Saturation field of competing exchange on the breathing kagome lattice, J = (−1, 0.4)

Spins 1/2 sit on the infinite breathing kagome lattice. Its 2D cell has three sites (A1 to A3), and A2(1,−1) is A2 shifted by (1,−1) cells. Each cell's six bonds form two symmetry classes:
class 1, J₁ = −1: A1–A2, A1–A3, A2–A3 (making triangles)
class 2, J₂ = 0.4: A1–A2(1,−1), A1–A3(0,−1), A2–A3(−1,0) (making triangles)
H = Σ J Sᵢ·Sⱼ − h Σ Sᶻᵢ counts each bond once, with ħ = 1. Bound h*, the least h at which the fully polarized state is a ground state.

Bounds are rounded outwards (lower ones down, upper ones up), and a tiny safety margin can shift even round values. Gaps come from the printed bounds.

Let p₁, p₂ average the singlet projector Π = 1/4 − S·S by class, and n average ν = 1/2 − Sᶻ. A cell's energy exceeds the polarized state's by 3p₁ − 1.2 p₂ + 3hn. Since 0 ≤ Πᵢⱼ ≤ νᵢ + νⱼ, and the antiferromagnetic couplings sum to 0.8 at A1, h* ≤ 0.8.

Give a magnon, or one flipped spin, the amplitudes u = 6, 5, 5 on A1, A2, A3, changing sign with each step along the second axis. A bond's Π is then (Δu)²/2, and by class Σ(Δu)² is 2 × 1² = 2 and 2 × 11² = 242. So h* ≥ (−2 + 0.4 × 242)/(2 × 86) = 237/430 > 0.551.

This optimized state lies below the polarized one for h under its entry, by interval arithmetic.
state | h* ≥
one magnon, with Bloch phases (120°, −120°) per cell | 0.599
A search for compact bound states of two, three or four magnons found none that beats one magnon.

Spread the coefficients of 3p₁ − 1.2 p₂ + 3hn over a cluster to make an operator W, perhaps with added terms whose weights cancel over equivalent places. If W ≥ 0, then summing its symmetry copies shows that no state lies below the polarized one, so h* ≤ h. Here is one of 12 clusters tried with tuned weights, the best trade-off of bound and simplicity in its size range:
I, A1 with its four neighbours: A1, A2, A3, A3(0,−1), A2(1,−1)
The table has the best h at which a search by Newton's method certified each, to 0.001, with the number of free weights in brackets.
cluster | sites | equal weights | tuned weights | added pair terms | added three-site terms | gap relative to 0.599 | seconds
I | 5 | 1.001 | 0.601 (4) | 0.601 (8) | 0.601 (10) | 0.33% | 0.2

At h = 0.61, number the sites of I from 1 to 5 and share out these weights evenly:
Π, class 1, total 3: 2 over 1–2, 1–3; 1 over 2–3
Π, class 2, total −1.2: −0.8 over 1–4, 1–5; −0.4 over 4–5
ν, total 1.83: 0.6 over 1; 0 over 2, 3; 1.23 over 4, 5
With 1 to 5 flipped spins, W's lowest levels are 0.0021, 0.044, 0.11, 0.61, 1.8. Interval Cholesky factorization proves W ≥ 0.0020 outside the polarized state, where it vanishes, so h* ≤ 0.61. The table's 0.601 comes from a separate certificate at that h, with the weights tuned to seven decimals.

The best upper bound is the table's entry for I with tuned weights, whose certificate isn't printed. So 0.599 ≤ h* ≤ 0.601. The two sides are only 0.002 apart.